How a potential on C5 polarizes the rest of pyrylium

Pyrylium, C₅H₅O⁺, is the planar ring O–CH–CH–CH–CH–CH, numbered 1 to 6 in that order. The ring atoms lie on a circle in the yz plane, with z pointing from its centre to O1 and numbers increasing from +z towards +y, and outside bonds are radial. Its bonds, and their symmetric copies, are O1–C2 = 1.32, C2–C3 = 1.38, C3–C4 = 1.40 and C–H = 1.09 Å. Ĥ is the Coulomb Hamiltonian of 6 π electrons (36 more are frozen) in 6 orbitals: π₁² π₂² π₃² of Hartree–Fock (RHF) in cc-pVDZ, and the 3 virtual π combinations closest to the STO-3G space. Its rounded integrals define a finite-basis problem, not the continuum one. Energies are in Eh, with totals counted from E(RHF) = −266.866 Eh. The Fock levels are π₁ −0.881 (66% on O1), π₂ −0.646 (35% on C4), π₃ −0.579 (26% each on C2 and C6), π₄ −0.086 (37% on C4), π₅ 0.007 (26% each on C3 and C5) and π₆ 0.197 (27% on C4). Percentages are uncertified weights of orbitals on atoms and, below, of vectors in excitations i → a of the RHF determinant (only the largest are listed).

ψ is the lowest of 95 ¹A₁ states (in C₂v), with energy E₀. Let O_b be the number of π electrons on atom b, in Löwdin-orthogonalized projections of the valence STO-3G functions. Adding −εO_a to Ĥ, where a is C5, changes ⟨O_b⟩ by εR_b to first order. Bound R_b, first when b is O1. Bounds are rounded outwards. Widths are taken from the printed bounds; other table entries, intermediate steps and diagnostics use unrounded values.

As an exception, the self-response's ratio to the uncoupled one comes from the printed numbers. Its range is rounded outwards.

R_b = 2⟨f|K⁻¹|g⟩, where K = Ĥ − E₀, and f and g are the parts of O_aψ and O_bψ orthogonal to ψ. An untimed diagonalization, then verified, supplies ψ and the gap in K ⪰ Δ for each symmetry in which f has a part:
symmetry | states | lowest state | Δ | f consists of | ‖f‖ | ‖g‖ | ⟨f, g⟩
¹A₁ | 94 | 61% π₂ → π₄ | 0.300 | 44% π₃ → π₅ and 43% π₂ → π₆ | 0.4385 | 0.5403 | 0.0022
¹B₂ | 80 | 72% π₃ → π₄ | 0.241 | 48% π₂ → π₅ and 40% π₃ → π₆ | 0.4364 | 0 | 0

For any x and y, with residuals r = f − Kx and s = g − Ky, J = ⟨f, y⟩ + ⟨x, s⟩ is off by ⟨r|K⁻¹|s⟩. As ‖2K⁻¹ − 1/Δ‖ ≤ 1/Δ, R_b lies in 2J + (⟨r, s⟩ ± ‖r‖‖s‖)/Δ, summed over symmetries (Barnsley–Robinson). With x = y = 0 this is (0.002153 ± 0.4385×0.5403)/0.300 ≈ [−0.79, 0.80]. Taking x = f/ω, with f's mean excitation energy ω = 0.496 and 0.500, and y likewise, gives 0.0292 + (0.006858 ± 0.1242×0.1728)/0.300 ≈ [−0.02, 0.13]. Later rows make J stationary in larger spaces: the span of O_cψ over all atoms c, or excitations of the determinant. Widths are relative to the uncertified R_b = 0.0599.
x and y | dimension | ms | 2J | centre shift | ± | R_b | relative width | R_a
x = y = 0 | 0 | 0.5 | 0 | 0.007 | 0.79 | [−0.79, 0.80] | 2650% | [0.00, 2.87]
x ∝ f, y ∝ g | 2 | 0.4 | 0.029 | 0.023 | 0.072 | [−0.02, 0.13] | 250% | [1.53, 1.72]
span of all O_cψ | 5 | 0.7 | 0.024 | 0.031 | 0.068 | [−0.02, 0.13] | 250% | [1.54, 1.71]
singles | 9 | 0.6 | 0.075 | −0.02 | 0.327 | [−0.28, 0.39] | 1120% | [1.33, 2.40]
up to doubles | 54 | 0.6 | 0.064 | −0.0005 | 0.198 | [−0.14, 0.27] | 684% | [1.49, 2.16]
up to triples | 119 | 0.7 | 0.062 | −0.0058 | 0.025 | [0.031, 0.082] | 85% | [1.618, 1.675]
up to quadruples | 164 | 0.7 | 0.05988 | 0.0002 | 0.00297 | [0.0571, 0.0631] | 10% | [1.6260, 1.6343]
up to quintuples | 173 | 0.7 | 0.059942 | −0.000053 | 0.000053 | [0.05983, 0.05995] | 0.20% | [1.626907, 1.626916]

2J is no bound off the diagonal: it is too high in the row 'singles' and too low in 'x ∝ f, y ∝ g'. Pooling the symmetries, with one gap and total norms, would make the doubles' interval 1.7 times as wide. The 5 vectors made from the correlated ψ give an interval 2.7 times narrower than the 54 excitations of the determinant.

For all atoms, beside the uncertified sum over uncoupled RHF orbitals:
b | bonds from C5 | ⟨f, g⟩ | uncoupled | x ∝ f, y ∝ g | span of all O_cψ | up to quintuples | first of all the trial spaces to fix the sign
C5 | 0 | 0.3827 | 1.433 | [1.53, 1.72] | [1.54, 1.71] | [1.626907, 1.626916] | x ∝ f, y ∝ g
C4 | 1 | −0.1659 | −0.488 | [−0.78, −0.61] | [−0.77, −0.61] | [−0.707641, −0.707580] | x ∝ f, y ∝ g
C6 | 1 | −0.1997 | −0.736 | [−0.95, −0.71] | [−0.92, −0.71] | [−0.827462, −0.827446] | x ∝ f, y ∝ g
O1 | 2 | 0.0022 | −0.013 | [−0.02, 0.13] | [−0.02, 0.13] | [0.05983, 0.05995] | up to triples
C3 | 2 | 0.0019 | 0.011 | [−0.06, 0.12] | [−0.05, 0.11] | [0.042874, 0.042882] | up to triples
C2 | 3 | −0.0211 | −0.207 | [−0.31, −0.06] | [−0.31, −0.09] | [−0.194622, −0.194606] | x ∝ f, y ∝ g

The signs provably alternate with the number of bonds. The uncoupled estimate has the wrong sign at O1. By the best bounds on R_a, the self-response is 1.13 to 1.14 times the uncoupled one.